Is there a gap in a qutrit chain with the moves 200 ↔ 210 and 220 ↔ 221?

Each site of an infinite chain has the states |0⟩, |1⟩, |2⟩, and H = Σhᵢ, where hᵢ acts on 3 consecutive sites as P₁ + P₂ + P₃, with orthogonal projectors on
P₁: 2|200⟩ − |210⟩
P₂: |220⟩ − 3|221⟩
P₃: |101⟩
Bound Δ, the infimum of the positive spectrum over all finite defects and domain walls between zero-energy states.

All bounds are rounded outwards (lower ones down, upper ones up). The percentage width comes from the printed bounds.

The moves conserve the count N(2). Up to period 3, the repeating patterns on which no term acts are 0, 1, 2, 02, 12, 001, 012 and 112.

Upper bounds. H maps a finite defect in such patterns only to other shapes and positions of it, and any positive level among these is at least Δ. A search of thousands of defects for low levels gave these examples:
- …111 0 111… cannot move. On it H = 1.
- …222 00 111… and …222 10 111… form a closed class, which stays in place. On it 10H = [[9,−7], [−7,21]]. Here the lowest level is (15 − √85)/10 ≤ 0.5781.
- …222 000… and …222 1 000… form a closed class, which stays in place. On it 10H = [[9,−7], [−7,11]]. Here the lowest level is (2 − √2)/2 ≤ 0.292894.

On 4 sites, h₁+h₂ splits the strings on which it acts into connected classes:
0101 (and 4 more with this spectrum): 1
0200 0210 (and 8 more with this spectrum): [[4,−2], [−2,1]]/5, eigenvalues 0, 1
2001 2101: [[4,−2], [−2,6]]/5, characteristic polynomial 5x² − 10x + 4, eigenvalues (5 − √5)/5, (5 + √5)/5
2200 2210: [[9,−7], [−7,11]]/10, characteristic polynomial 2x² − 4x + 1, eigenvalues (2 − √2)/2, (2 + √2)/2

On 5 sites, h₁+h₂+h₃ has these classes:
00101 (and 18 more with this spectrum): 1
00200 00210 (and 36 more with this spectrum): [[4,−2], [−2,1]]/5, eigenvalues 0, 1
02001 02101 (and 4 more with this spectrum): [[4,−2], [−2,6]]/5, characteristic polynomial 5x² − 10x + 4, eigenvalues (5 − √5)/5, (5 + √5)/5
02200 02210 (and 4 more with this spectrum): [[9,−7], [−7,11]]/10, characteristic polynomial 2x² − 4x + 1, eigenvalues (2 − √2)/2, (2 + √2)/2
10101: 2
22001 22101: [[9,−7], [−7,21]]/10, characteristic polynomial 5x² − 15x + 7, eigenvalues (15 − √85)/10, (15 + √85)/10

A short certificate, checked exactly, is M = 0.32{h₁,h₂} + 0.68{h₂,h₃} + {h₁,h₃} + ΣᵢΣ_P aᵢ(P) Pᵢ ≥ 0, where h = ΣP:
projector | a₁, a₂, a₃ | 1 − Σa
P₁ | 0.07, 0.25, 0.44 | 0.24
P₂ | 0.22, 0.53, 0.01 | 0.24
P₃ | 0.01, 0.35, 0.4 | 0.24
The anticommutators have total weight 1 at each distance up to 2, as in H², and farther terms commute and have products ≥ 0. So the translates of M add up to at most H² − 0.24H, and Δ ≥ 0.24. On the tightest classes of connected states on which a term acts, M is
00101 (and 4 more with this spectrum): 2/5
00200 00210 (and 5 more with this spectrum): [[44,−22], [−22,11]]/125, eigenvalues 0, 11/25
00220 00221 (and 8 more with this spectrum): [[1,−3], [−3,9]]/1000, eigenvalues 0, 1/100
01010 (and 5 more with this spectrum): 7/20
02000 02100 (and 3 more with this spectrum): [[4,−2], [−2,1]]/20, eigenvalues 0, 1/4
02001 02101 (and 1 more with this spectrum): [[100,−186], [−186,361]]/500, characteristic polynomial 62500x² − 57625x + 376, eigenvalues 0.00657, 0.915
02200 02210 (and 2 more with this spectrum): [[677,−811], [−811,973]]/1000, characteristic polynomial 1000x² − 1650x + 1, eigenvalues 0.000606, 1.65
10100 (and 7 more with this spectrum): 1/100
20000 21000 (and 5 more with this spectrum): [[28,−14], [−14,7]]/500, eigenvalues 0, 7/100
20010 21010 (and 2 more with this spectrum): [[14,−39], [−39,123]]/250, characteristic polynomial 62500x² − 34250x + 201, eigenvalues 0.00593, 0.542
22000 22100 (and 1 more with this spectrum): [[35,−39], [−39,44]]/100, characteristic polynomial 10000x² − 7900x + 19, eigenvalues 0.00241, 0.788
22001 22101: [[175,−481], [−481,1456]]/500, eigenvalues 0.0290, 3.23
22010 22110 (and 5 more with this spectrum): [[11,−33], [−33,99]]/500, eigenvalues 0, 11/50

Lower bounds. Let εₘ be the least nonzero level of m consecutive terms with open ends. Terms more than 2 apart commute, so their products are ≥ 0, and ‖h‖ ≤ 1. Squaring the block and adding its translates, as Knabe did, then gives Δ ≥ (mεₘ − 2²)/(m − 2), which no length below makes positive. More flexibly, a semidefinite program makes Σᵢⱼhᵢhⱼ/(m − |i − j|) − γΣhᵢ/m + Y⊗1 − 1⊗Y ≥ 0 on the block, where Y acts on the excited states of m − 1 terms, within each class of strings that they connect. Over all translates Y cancels and only distant products are missing, so H² ≥ γH and Δ ≥ γ.
m | largest matrix | εₘ ≥ | in the class of | unknowns in Y | γ | seconds
3 | 2 | 0.2928 | 02200 | 20 | 0.292893 | 0.1
4 | 4 | 0.2928 | 002200 | – | not run | 0.02
5 | 4 | 0.2928 | 0002200 | – | not run | 0.1

What mattered at m = 3. Each version of that inequality is limited by a worst block state (uncertified), whose products at distance 0, 1, … add up to about the best γ, in units of its energy. With Y = 0 it has 20, 50, 30% of its energy on successive terms (averaged over degenerate states), whereas Y forces equal shares.
version | % of its energy in the leading parts of h | products by distance | γ
Y = 0 | P₁: 50, P₂: 50 | 1.000, −1.061, ≈0 | none
full | P₁: 50, P₂: 50 | 1.000, −0.707, ≈0 | 0.292893

So 0.292893 ≤ Δ ≤ 0.292894, a width of under 0.001% of the upper bound.